Bounding an observable with 2-RDM conditions: 6 electrons in 6 orbitals of the cation [CH+]=C=O

The cation C₂HO⁺ (SMILES [CH+]=C=O, with its heavy atoms numbered from the left). It lies along z. Bond lengths in Å: C1–C2 1.30; C2–O 1.13. We keep 6 electrons in 6 localized RHF/6-31G* orbitals, and freeze the other 14. Filled in the mean field: 1 = σ(C1–C2), 2 = πy(C2–O), 3 = πx(C1–C2). Empty: 4 = πy*(C2–O), 5 = πx*(C1–C2–O), 6 = σ*(C1–C2).

H = Σ h_pq E_pq + ½ Σ (pq|rs)(E_pq E_rs − δ_qr E_ps), where E_pq = a_p†a_q + b_p†b_q, and a and b annihilate up and down electrons. Our bounds are for this finite model, defined by these rounded integrals, with h_pq = h_qp, (pq|rs) = (qp|rs) = (rs|pq) and all others zero. All energies are in millihartree.
h11 = −3909, h22 = −2854, h33 = −2907, h44 = −2597, h55 = −2651, h66 = −2490, h16 = 58, h24 = −283, h35 = 121
(11|11) = 767, (11|22) = 385, (11|33) = 548, (11|44) = 455, (11|55) = 506, (11|66) = 723, (22|22) = 582, (22|33) = 308, (22|44) = 565, (22|55) = 445, (22|66) = 396, (33|33) = 519, (33|44) = 345, (33|55) = 436, (33|66) = 549, (44|44) = 589, (44|55) = 478, (44|66) = 464, (55|55) = 513, (55|66) = 524, (66|66) = 738
(12|12) = 20, (13|13) = 78, (14|14) = 36, (15|15) = 29, (16|16) = 147, (23|23) = 4, (24|24) = 172, (25|25) = 11, (26|26) = 12, (34|34) = 6, (35|35) = 106, (36|36) = 37, (45|45) = 18, (46|46) = 28, (56|56) = 42
(11|16) = −7, (11|24) = 121, (11|35) = −11, (22|16) = −67, (22|24) = −71, (22|35) = −85, (33|16) = 46, (33|24) = 71, (33|35) = 54, (44|16) = −92, (44|24) = −18, (44|35) = −95, (55|16) = −53, (55|24) = 42, (55|35) = −57, (66|16) = −3, (66|24) = 117, (66|35) = −1
(12|14) = 25, (12|26) = −10, (12|46) = −21, (13|15) = −12, (13|36) = 19, (13|56) = 49, (14|26) = −17, (14|46) = −29, (15|36) = 25, (15|56) = −18, (16|24) = −35, (16|35) = 94, (23|25) = −5, (23|34) = 4, (23|45) = −6, (24|35) = −12, (25|34) = −6, (25|45) = 6, (26|46) = 16, (34|45) = −9, (36|56) = 3

We want two-sided bounds on A = E53, the one-electron density matrix element between πx(C1–C2) and πx*(C1–C2–O), in the lowest singlet. Which conditions matter for it? The variational 2-RDM (two-electron reduced density matrix) lower bound, or bootstrap, is a semidefinite program. Its unknowns are the one- and two-body moments (expectation values), and it minimizes ⟨H⟩ under conditions that the true state meets. The moments that it finds, the minimizer, need not be those of any state. They can be taken real, and averaged over spin rotations and the changes of orbitals' signs that leave H unchanged. We start with the sum rules ⟨N⟩ = 6, ⟨E_pq N⟩ = 6⟨E_pq⟩ and ⟨S²⟩ = 0, and with ⟨O†O⟩ ≥ 0 for every O that removes two electrons (the P condition), adds two (Q) or moves one (G). To bound A, we minimize ⟨A⟩ or ⟨−A⟩ instead, with the ceiling ⟨H⟩ ≤ −12777.52, which is just above the energy of multireference CISD (up to two electrons moved from 222000 or 202200). We build several such CI states with the help of the exact eigenvector, and pick one with a small error. At each step we try further conditions, going on to larger ones, up to a limit, if none gains much. We shortlist them by their results, and from that list keep the cheapest that narrows the range at least two thirds as much as the best. Tables also give the gain in the energy bound.

For orbital 1, say, α1 = a1†a1, β1 = b1†b1, α1′ = 1 − α1, n1 = E11, m1 = 2 − n1, S1 is its spin, and z1, s1 and d1 project on zero, single and double occupation. A configuration lists the number of electrons in each orbital. We compare with a trial state, here the lowest singlet eigenvector, at −12778.287. Its main configurations, with their weights rounded down, are 222000 94.4%, 202200 3.1%, 220020 1.1%, 121011 0.56%, 022002 0.20%, 221010 0.19%. Numbers are computed in floating point unless they are called proved. Proved bounds are rounded outwards. Unproved energies and gains can be off by 1 in their last digit, as we round them so that they add up. Working uses the printed numbers, an expectation value given without working uses the unrounded moments, and a 0 may be a small number rounded.

The trial state has ⟨A⟩ = −0.0552. Adding λA to H, made Hermitian, would change its energy by λ⟨A⟩ − ½χλ² to second order, with χ = 1.6 per hartree. So actual states with a small extra energy g can shift ⟨A⟩ by about √(2χg). P, Q and G bound the energy by −12783.128, which is g = 5.608 below the ceiling, and that suggests a range of ±0.1340. Diagonalizing H + λA for all λ shows that actual singlet states within that g shift it by −0.1304 and +0.1370 at most.

Step 1. The range is −0.1873 to 0.0783, a width of 0.2656. We always look at the end that is further from the trial state's value. Here that is the upper end, the minimizer of ⟨−A⟩. We show a few of the moments, rounded, in units of 10⁻⁴. We mostly pick ones that differ a lot from the trial state's, or that A or a test below depends on.
moment | meaning | trial state | minimizer
d6 | σ*(C1–C2) doubly occupied | 25 | 39
m2m3 | holes in πy(C2–O) times holes in πx(C1–C2) | 28 | 213
m2n5 | holes in πy(C2–O) times electrons in πx*(C1–C2–O) | 30 | 245
m3n6 | holes in πx(C1–C2) times electrons in σ*(C1–C2) | 76 | 139
E53 | an electron from πx(C1–C2) to πx*(C1–C2–O) | −552 | 783
E53n5 | an electron from πx(C1–C2) to πx*(C1–C2–O), times electrons in πx*(C1–C2–O) | 78 | −61
E61E53 | electrons from σ(C1–C2) to σ*(C1–C2) and from πx(C1–C2) to πx*(C1–C2–O) | −1379 | −1482
Against the trial state, the minimizer changes the terms of H that move no electrons by +1.99. Among the others, it saves most on moving two electrons from σ(C1–C2) and πx(C1–C2) to πx*(C1–C2–O) and σ*(C1–C2) (−1.89), then two electrons from σ(C1–C2) and πy(C2–O) to πy*(C2–O) and σ*(C1–C2) (−1.44), then a pair from σ(C1–C2) to πy*(C2–O) (−1.21).
With K = n4 + n5 + n6 electrons excited, ⟨K(K − 1)⟩/⟨K⟩ would be 1 for double excitations alone. It is 1.04 in the trial state and 1.55 in the minimizer, whose excitations come in larger bunches.

In the first two steps we search separately for broken equations ⟨[H, E_pq]⟩ = 0, and may reserve a numbered test for one of them, even if other kinds of test promise more. To find the other numbered tests, we scan thousands of simple inequalities at the minimizer, and pick a few that it breaks, favouring short ones with a large estimated gain. For contrast, we sometimes add one that it meets.

(1) An eigenstate's energy doesn't change to first order when πx*(C1–C2–O) is rotated into πx(C1–C2), so ⟨[H, E35]⟩ = 0. We write out the commutator's largest terms, with the moments as plain numbers, and add the others last.
⟨[H, E35]⟩ = ⟨−617 E53 + 111 E53² + 99 E61E53 + 181 n4 − 165 m2 − 302 E61 − 55.5 m3n5 + …⟩ = −617(0.0783) + 111(−0.1811) + 99(−0.1482) + 181(0.0701) − 165(0.0701) − 302(−0.0099) − 55.5(0.0478) + 3.64 ≈ −77.99, which is impossible.

(2) An odd number of electrons in σ(C1–C2), πx(C1–C2) and σ*(C1–C2) leaves a net spin. With Y = m1 + m3 − n6 − 1 and T = S1 + S3 + S6, Y + 2Tz is odd, so its square is at least 1, and averaging over rotations gives 3Y² + 4T² ≥ 3.
⟨Y²⟩ = ⟨1 − m1 − m3 + 3 n6 + 2 z1 + 2 z3 + 2 d6 + 2 m1m3 − 2 m1n6 − 2 m3n6⟩ = 10000 − 134 − 303 + 3(134) + 2(37) + 2(105) + 2(39) + 2(85) − 2(197) − 2(139) = 9825
⟨T²⟩ = ⟨¾ s1 + ¾ s3 + ¾ s6 + 2 S1·S3 + 2 S1·S6 + 2 S3·S6⟩ = ¾(59) + ¾(93) + ¾(57) + 2(−24) + 2(−38) + 2(21) ≈ 75
⟨3Y² + 4T² − 3⟩ = 3(9825) + 4(75) − 30000 = −225, which is impossible. The trial state gives 45.

(3) The spin of σ*(C1–C2) can't pair fully with σ(C1–C2) and πx*(C1–C2–O) at once. They have spin j ≤ 1, and its product with a spin ½ is at least −(j + 1)/2. So S6·(S1 + S5) ≥ −s6.
⟨s6 + S1·S6 + S5·S6⟩ = 57 + (−38) + (−33) = −14, which is impossible. The trial state gives 8.5.

Erdahl's T1 condition is ⟨O†O + OO†⟩ ≥ 0 for any sum O of products of three annihilators. The three-body terms cancel. T2 is like T1, but for products of a creator followed by two annihilators. Three sets in braces give the orbitals for each of O's three factors. Doublet or quartet limits O to that spin. We can ask that a few orbitals have a positive reduced density matrix, with only the electron numbers and spins that the other orbitals can complete. Its higher moments are new unknowns, shared with any other condition on those orbitals. A triangle inequality says that the probabilities of an occupation pattern on three spin orbitals and of its opposite have a nonnegative sum. The Brillouin conditions are ⟨[H, E_pq]⟩ = 0, which holds in any eigenstate.
A condition's cost is its number of Lagrange multipliers: one for an equation or inequality, and r(r + 1)/2 for each spin block with r rows, which makes 2034 for P, Q and G.
To search for good orbitals for a type of condition, we estimate the gains of many choices for the end that we look at, solve with up to three of the most promising, and list the best for that end. Other candidates may just take the orbitals of a numbered test. In all we solve with 14 conditions, and list 9.
condition | cost | energy gain | least ⟨A⟩ | greatest ⟨A⟩ | width
(1) alone | 1 | 0.000 | −0.1044 | −0.0081 | 0.0963
density matrix of {3,6} | 15 | 0.055 | −0.1866 | 0.0777 | 0.2643
Brillouin conditions | 15 | 0.000 | −0.0906 | −0.0247 | 0.0659
(2) for every choice of orbitals | 20 | 0.368 | −0.1833 | 0.0739 | 0.2572
density matrix of {1,5,6} | 105 | 0.553 | −0.1810 | 0.0720 | 0.2530
quartet T2 on {2,3,4}†{2,3,4}{3,4,5} | 171 | 1.109 | −0.1727 | 0.0669 | 0.2396
T1 on {4,6}{1,2,3}{1,2,3} | 192 | 1.393 | −0.1707 | 0.0609 | 0.2316
quartet T1 | 210 | 0.636 | −0.1807 | 0.0703 | 0.2510
all triangle inequalities | 440 | 0.467 | −0.1825 | 0.0728 | 0.2553
The Brillouin conditions close 0% of the energy gap, but 75% of the range. We keep (1) alone.

Step 2. We look at the lower end, the minimizer of ⟨A⟩.
moment | meaning | trial state | minimizer
m2n5 | holes in πy(C2–O) times electrons in πx*(C1–C2–O) | 30 | 671
S1·S4 | spin correlation of σ(C1–C2) and πy*(C2–O) | 1 | 12
E53 | an electron from πx(C1–C2) to πx*(C1–C2–O) | −552 | −1044
E61 | an electron from σ(C1–C2) to σ*(C1–C2) | 143 | 798
E53² | a pair from πx(C1–C2) to πx*(C1–C2–O) | −2136 | −3015
⟨K(K − 1)⟩/⟨K⟩ is 1.97, against 1.04 in the trial state.

(4) An eigenstate's energy doesn't change to first order when σ*(C1–C2) is rotated into σ(C1–C2), so ⟨[H, E16]⟩ = 0.
⟨[H, E16]⟩ = ⟨−1742 E61 − 302 E53 + 155 n4 − 124 m2 + 88 n5 + 73 m3 + 29 E41² + …⟩ = −1742(0.0798) − 302(−0.1044) + 155(0.0699) − 124(0.0699) + 88(0.0662) + 73(0.0662) + 29(−0.063) + (−3.82) ≈ −100.3, which is impossible.

(5) The spin of σ(C1–C2) can couple to πy*(C2–O) only while that holds one electron, and S1·S4 is −¾ in a singlet and ¼ in a triplet. So S1·S4 ≤ ¼ s4.
⟨¼ s4 − S1·S4⟩ = ¼(11) − 12 = −9.25, which is impossible. The trial state gives 3.8.

(6) An orbital that is empty or doubly occupied acts as a spin ½ (Anderson's pseudospin), which adding a pair flips. W = ¼[(n4 − 1)(n5 − 1) + (E45² + E54²)] is a product of the pseudospins of πy*(C2–O) and πx*(C1–C2–O). It is ¼ or −¾ if neither is singly occupied, and otherwise 0. So W ≤ ¼(1 − s5).
⟨¼(1 − s5) − W⟩ = ⟨¼ n4 + ½ d5 − ¼ n4n5 − ½ E54²⟩ = ¼(699) + ½(248) − ¼(648) − ½(97) ≈ 88, so it holds. The trial state gives 206.

Braces limit O to some orbitals. The stability condition is ⟨[O†, [H, O]]⟩ ≥ 0 for every combination O of the E_pq, which keeps N and S and so can't lower the energy.
We solve with 13 conditions, and list 8.
condition | cost | energy gain | least ⟨A⟩ | greatest ⟨A⟩ | width
(4) alone | 1 | 0.000 | −0.0907 | −0.0246 | 0.0661
density matrix of {1,4} | 15 | 0.086 | −0.1042 | −0.0081 | 0.0961
Brillouin conditions | 15 | 0.000 | −0.0906 | −0.0247 | 0.0659
(5) for every choice of orbitals | 30 | 0.207 | −0.1040 | −0.0082 | 0.0958
doublet T2 on {1,3,6}†{2,4}{2,4} | 78 | 0.808 | −0.0996 | −0.0102 | 0.0894
quartet T2 on {2,3,4}†{2,4,5}{3,4,5} | 171 | 1.109 | −0.0987 | −0.0107 | 0.0880
T1 on {1,2,4,6} | 220 | 1.176 | −0.0980 | −0.0119 | 0.0861
stability condition | 666 | 0.000 | −0.1044 | −0.0081 | 0.0963
We keep (4) alone.

Step 3. We look at the lower end, the minimizer of ⟨A⟩.
moment | meaning | trial state | minimizer
d6 | σ*(C1–C2) doubly occupied | 25 | 40
n5 | electrons in πx*(C1–C2–O) | 324 | 799
n4n5 | electrons in πy*(C2–O) times electrons in πx*(C1–C2–O) | 28 | 765
E53 | an electron from πx(C1–C2) to πx*(C1–C2–O) | −552 | −907
E53² | a pair from πx(C1–C2) to πx*(C1–C2–O) | −2136 | −3471
⟨K(K − 1)⟩/⟨K⟩ is 2.05, against 1.04 in the trial state.

(7) This tests the amplitude for moving two electrons from πx(C1–C2) and πy*(C2–O) to πy(C2–O) and πx*(C1–C2–O) with the T2 operators u = b4†a2a4, v = b4†a3a5 and w = b5†a3a4, writing (u,v) for ⟨u†v + vu†⟩.
(u,u) = ⟨α2α4β4′ + α2′α4′β4⟩ = ⟨½ n4 − d4 + ⅔ S2·S4⟩ = ½(704) − 346 + ⅔(−5) ≈ 2.7
(v,v) = ⟨α3β4′α5 + α3′β4α5′⟩ = ⟨½ n5 + ¼ m3n4 − ¼ m3n5 − ¼ n4n5 + ⅓ S3·S4 + ⅓ S3·S5 + ⅓ S4·S5⟩ = ½(799) + ¼(737) − ¼(1456) − ¼(765) + ⅓(−4) + ⅓(−77) + ⅓(−12) = −2.5, which is already impossible
(w,w) = ⟨α3α4β5′ + α3′α4′β5⟩ = ⟨½ n4 − ¼ m3n4 + ¼ m3n5 − ¼ n4n5 + ⅓ S3·S4 + ⅓ S3·S5 + ⅓ S4·S5⟩ = ½(704) − ¼(737) + ¼(1456) − ¼(765) + ⅓(−4) + ⅓(−77) + ⅓(−12) = 309.5
(u,v) = ⟨a3†a5†a4a2⟩ = ⟨⅙ E32E54 − ⅙ E52E34⟩ = ⅙(−6) − ⅙(14) ≈ −3.3
(u,w) = ⟨−a2†b5†b4a3⟩ = ⟨−⅓ E23E54 − ⅙ E53E24⟩ = −⅓(239) − ⅙(89) = −94.5
(v,w) = ⟨−a5†b5†b4a4⟩ = ⟨−½ E54²⟩ = −½(114) = −57
For O = 4u + 2v + w, (O,O) = 16(2.7) + 4(−2.5) + 309.5 + 16(−3.3) + 8(−94.5) + 4(−57) ≈ −694, which is impossible. The trial state gives 206.

(8) W = 8 S1·S6 + 5 S5·S6 vanishes unless σ*(C1–C2) has an unpaired electron. If only orbital 1 has one too, W ≥ −6, and if only 5 has, W ≥ −15/4. If both have, W is 13/4 in the quartet and −27/4 or ¼ in the doublets. So W ≥ −(27/4) s6.
⟨(27/4) s6 + 8 S1·S6 + 5 S5·S6⟩ = (27/4)(70) + 8(−39) + 5(−44) = −59.5, which is impossible. The trial state gives 54.

We solve with 22 conditions, and list 10. From a long list like this one we also drop some at random, but never the best of all for that end.
condition | cost | energy gain | least ⟨A⟩ | greatest ⟨A⟩ | width
(7) alone | 1 | 0.452 | −0.0889 | −0.0249 | 0.0640
(8) alone | 1 | 0.151 | −0.0904 | −0.0249 | 0.0655
Brillouin conditions | 15 | 0.000 | −0.0906 | −0.0247 | 0.0659
(8) for every choice of orbitals | 120 | 0.191 | −0.0902 | −0.0250 | 0.0652
T2 on {4,5}†{2,3}{4,5} | 172 | 0.602 | −0.0887 | −0.0254 | 0.0633
T1 on {1,2,4,6} | 220 | 1.176 | −0.0853 | −0.0270 | 0.0583
density matrices of {1,3,6}, {2,3,4} and {2,4,5} | 315 | 1.451 | −0.0847 | −0.0288 | 0.0559
density matrices of {1,3,6}, {1,4,6}, {2,3,4} and {2,4,5} | 420 | 1.675 | −0.0833 | −0.0293 | 0.0540
T1 on {1,2,4,5,6} | 875 | 2.808 | −0.0805 | −0.0328 | 0.0477
T1 on {1,2,4}{1,2,4,5}{2,3,4,6} | 1217 | 3.367 | −0.0780 | −0.0349 | 0.0431
The Brillouin conditions close 0% of the energy gap, and under 1% of the range. We keep T1 on {1,2,4,5,6}.

Step 4. We look at the lower end, the minimizer of ⟨A⟩.
moment | meaning | trial state | minimizer
m2m3 | holes in πy(C2–O) times holes in πx(C1–C2) | 28 | 529
m2n5 | holes in πy(C2–O) times electrons in πx*(C1–C2–O) | 30 | 538
m3n5 | holes in πx(C1–C2) times electrons in πx*(C1–C2–O) | 556 | 1140
E53 | an electron from πx(C1–C2) to πx*(C1–C2–O) | −552 | −805
E53² | a pair from πx(C1–C2) to πx*(C1–C2–O) | −2136 | −3104
⟨K(K − 1)⟩/⟨K⟩ is 1.77, against 1.04 in the trial state.

(9) This tests the amplitude for moving two electrons from πx(C1–C2) and πy*(C2–O) to πy(C2–O) and πx*(C1–C2–O) with the T2 operators u = E32a4, v = E34a2 and w = E54a4.
(u,u) = ⟨m2 − ½ m2m3 − ½ m2n4 + ½ m3n4 − 2 S2·S3⟩ = 12
(v,v) = ⟨m2 − ½ m2m3 − ½ m2n4 + ½ m3n4 − 2 S3·S4⟩ = 16
(w,w) = ⟨½ n5 + d4 − ½ n4n5⟩ = 378
(u,v) = ⟨−½ m2 + ¼ m2m3 + ¼ m2n4 − ¼ m3n4 + S2·S3 − S2·S4 + S3·S4⟩ = −2
(u,w) = ⟨½ E23E54⟩ = 117
(v,w) = ⟨−½ E23E54 − ½ E53E24⟩ = −121
For O = 2u − 2v − w, (O,O) = 4(12) + 4(16) + 378 − 8(−2) − 4(117) + 4(−121) = −446, which is impossible. The trial state gives 162.

(10) This tests the amplitude for moving two electrons from πx(C1–C2) and πy*(C2–O) to πy(C2–O) and πx*(C1–C2–O) with the T1 operators u = a3b4a5, v = a1b4a6 and w = a2a5b5.
(u,u) = ⟨α3β4α5 + α3′β4′α5′⟩ = ⟨½ m3 − ¼ m3n4 − ¼ m3n5 + ¼ n4n5 − ⅓ S3·S4 + ⅓ S3·S5 − ⅓ S4·S5⟩ = ½(629) − ¼(535) − ¼(1140) + ¼(529) − ⅓(0) + ⅓(−65) − ⅓(2) ≈ 5.7
(v,v) = ⟨α1β4α6 + α1′β4′α6′⟩ = ⟨½ m1 − ¼ m1n4 − ¼ m1n6 + ¼ n4n6 − ⅓ S1·S4 + ⅓ S1·S6 − ⅓ S4·S6⟩ = ½(138) − ¼(43) − ¼(190) + ¼(36) − ⅓(0) + ⅓(−41) − ⅓(−10) ≈ 9.4
(w,w) = ⟨α2α5β5 + α2′α5′β5′⟩ = ⟨½ m2 + d5 − ½ m2n5⟩ = ½(672) + 259 − ½(538) = 326
(u,v) = ⟨a1†a6†a5a3⟩ = ⟨⅙ E13E65 − ⅙ E63E15⟩ = ⅙(−49) − ⅙(−2) ≈ −7.8
(u,w) = ⟨−a2†b5†b4a3⟩ = ⟨−⅓ E23E54 − ⅙ E53E24⟩ = −⅓(234) − ⅙(9) = −79.5
(v,w) = 0
For O = 6u + 2v + w, (O,O) = 36(5.7) + 4(9.4) + 326 + 24(−7.8) + 12(−79.5) + 4(0) ≈ −572, which is impossible. The trial state gives 207.

T2′ extends T2 by letting each of its two squares add its own single annihilators, on any of the same orbitals, to O.
We solve with 31 conditions, and list 10.
condition | cost | energy gain | least ⟨A⟩ | greatest ⟨A⟩ | width
(9) alone | 1 | 0.002 | −0.0799 | −0.0328 | 0.0471
(10) with any coefficients | 6 | 0.088 | −0.0791 | −0.0329 | 0.0462
Brillouin conditions | 15 | 0.000 | −0.0805 | −0.0329 | 0.0476
T2 on {3,5}†{4}{2,4} | 24 | 0.021 | −0.0797 | −0.0331 | 0.0466
T1 on {4,5}{5,6}{1,2,3} | 276 | 0.270 | −0.0785 | −0.0335 | 0.0450
quartet T2 on {1,3,5,6} | 300 | 0.324 | −0.0783 | −0.0348 | 0.0435
T1 on {1,3,4,5,6} | 875 | 0.719 | −0.0765 | −0.0364 | 0.0401
quartet T2 on {1,2,3,6}†{1,3,4,5,6}{2,3,4,5,6} | 1830 | 0.737 | −0.0762 | −0.0364 | 0.0398
all of T1 | 2695 | 1.361 | −0.0728 | −0.0397 | 0.0331
T2′ on {1,3,5,6} | 2928 | 0.731 | −0.0758 | −0.0365 | 0.0393
We keep all of T1.

For comparison, we add whole conditions to P, Q and G in place of ours.
condition | cost | energy gap | width | width with the Brillouin conditions too
all of T1 | 2695 | 0.672 | 0.1356 | 0.0329
all of T2′ | 30201 | 0.081 | 0.1040 | 0.0242

For the conditions that we kept, the Lagrange multipliers write A and −A as constants plus terms with nonnegative expectation values (sum-of-squares certificates, too long to print). Rounding them and the trial state, checking in exact arithmetic and rounding the result outwards proves −0.0728 ≤ ⟨A⟩ ≤ −0.0397.